Ground-state energy of soft matter in 8 dimensions with the flat-topped repulsion exp(−(r/1.08)⁴)

Identical classical particles lie in 8 dimensions at mean density 1, with the pair energy v(r) = exp(−(r/1.08)⁴). They may coincide. Bound e₀, the infimum of the energy per particle e over all periodic configurations, with any cell and any number of particles in it.

Bounds are rounded outwards (lower ones down, upper ones up). Unless stated otherwise, gaps come from the printed bounds, and shares of the gap are rounded so that they add up.

Poisson summation gives, for any smooth and rapidly falling radial h,
e = [ĥ(0) − h(0)]/2 + ½ Σ n (v − h)(r) + ½ Σ m ĥ(k),
where n is the mean number of partners at distance r, m ≥ 0 is the Bragg intensity at |k| > 0 (1 for each reciprocal vector of a lattice), and transforms use exp(−2πik·x). The first term is Cohn and Kumar's bound if h ≤ v and ĥ ≥ 0. Numerically v̂(0) = 15.02, and v̂ dips to −0.056 at k = 1.13, so h = v isn't allowed. The E₈ crystal has its first Bragg shell at 1.414, and putting that at the dip would take (1.414/1.13)⁸ = 6.0 particles per site.

The best trial crystal from a wider scan, and four of its rivals, with each pair on a site costing v(0) = 1. Both v and e use the unrounded r, and e covers all shells, with the tail bounded.
crystal | per site | first three r (n) on other sites | v(r) | e, at most
E₈ | 5 | 1.729 (1200), 2.446 (10800), 2.995 (33600) | 0.00140, 3.8×10⁻¹², <10⁻¹² | 2.8375
E₈ | 4 | 1.682 (960), 2.378 (8640), 2.913 (26880) | 0.00279, 6.1×10⁻¹¹, <10⁻¹² | 2.8412
E₈ | 6 | 1.769 (1440), 2.502 (12960), 3.064 (40320) | 0.000745, <10⁻¹², <10⁻¹² | 3.037
E₈ | 3 | 1.622 (720), 2.294 (6480), 2.81 (20160) | 0.00614, 1.4×10⁻⁹, <10⁻¹² | 3.212
E₈ | 7 | 1.804 (1680), 2.551 (15120), 3.124 (47040) | 0.000419, <10⁻¹², <10⁻¹² | 3.352
Thick alternating slabs of two crystals do better: E₈ with 5 per site (volume 0.95 per particle, e ≤ 2.9892) and E₈ with 4 per site (volume 1.05 per particle, e ≤ 2.6600). The lever rule gives them 1/2 and 1/2 of the particles, so e₀ ≤ 2.8246.

A certificate of degree 3. With x = 0.6πr² and y = πk²/0.6, the transform takes x, x², x³ times e⁻ˣ to 4 − y, 20 − 10y + y², 120 − 90y + 18y² − y³ times 0.6^(−4) e⁻ʸ. So
h = (0.995 + 0.114x − 0.00513x² − 0.00606x³) e⁻ˣ has
ĥ = 0.6^(−4) (0.6212 + 0.4827y − 0.11421y² + 0.00606y³) e⁻ʸ.
Interval arithmetic proves h ≤ v and ĥ ≥ 0. It's nearly tight at r = 0 (v = 1.000, h = 0.9950), r = 1.74 (v = 0.001186, h = 0.001170) and k = 1.42 (ĥ = 2.4×10⁻⁵). With ĥ(0) = 4.7932 it gives e₀ ≥ 1.89.

Higher degrees, verified in the same way, with the best of five widths. Gaps are relative to the upper bound. The shells (uncertified) are the first with a weight over 0.001 in the relaxed optimum, the cheapest n, m ≥ 0 that obey Poisson's formula to that degree. No configuration need have them.
degree | x/πr² | r (n) | k (m) | lower bound | gap | seconds (for that width)
3 | 0.6 | 0 (1.99), 1.736 (1477) | 1.42 (1702) | 1.932 | 32% | 0.04
7 | 0.6 | 0 (3.12), 1.711 (1147), 2.521 (1.77×10⁴) | 1.203 (287), 1.878 (1.39×10⁴) | 2.622 | 7.2% | 0.05
15 | 0.5 | 0 (3.48), 1.706 (1082), 2.421 (10160) | 1.173 (242), 1.665 (2304) | 2.7969 | 0.98% | 0.07
27 | 1 | 0 (3.49), 1.706 (1078), 2.413 (9719) | 1.172 (240), 1.658 (2165) | 2.8057 | 0.67% | 0.2
41 | 1 | 0 (3.49), 1.706 (1078), 2.413 (9699) | 1.172 (240), 1.658 (2160) | 2.8060 | 0.66% | 0.4
So 2.8060 ≤ e₀ ≤ 2.8246.

The gap, from unrounded values, shell by shell in the best trial state (within a slab, m is multiplied by its density):
crystal, per site | shell | n or m | share of gap
E₈, 5 | r = 0 | 4 | under 0.1%
E₈, 5 | r = 1.718 | 1200 | 13.3%
E₈, 5 | k = 1.164 | 253 | 6.0%
E₈, 5 | k = 1.646 | 2274 | 2.0%
E₈, 4 | r = 0 | 3 | under 0.1%
E₈, 4 | r = 1.692 | 960 | 17.6%
E₈, 4 | k = 1.182 | 229 | 6.4%
E₈, 4 | k = 1.672 | 2057 | 2.0%
The density difference between the slabs, which is intensity near k = 0, supplies 44.8%. Farther shells supply 7.9%.

The last h also proves e₀ ≥ 3.306ρ − 0.5 at every density ρ. If no two particles are closer than r₀, h ≤ v is only needed beyond it, and degree 41 gives e ≥ 2.8136 for r₀ = 0.05 and e ≥ 2.8368 for r₀ = 0.1. So no configuration that keeps all particles 0.1 apart can reach e₀.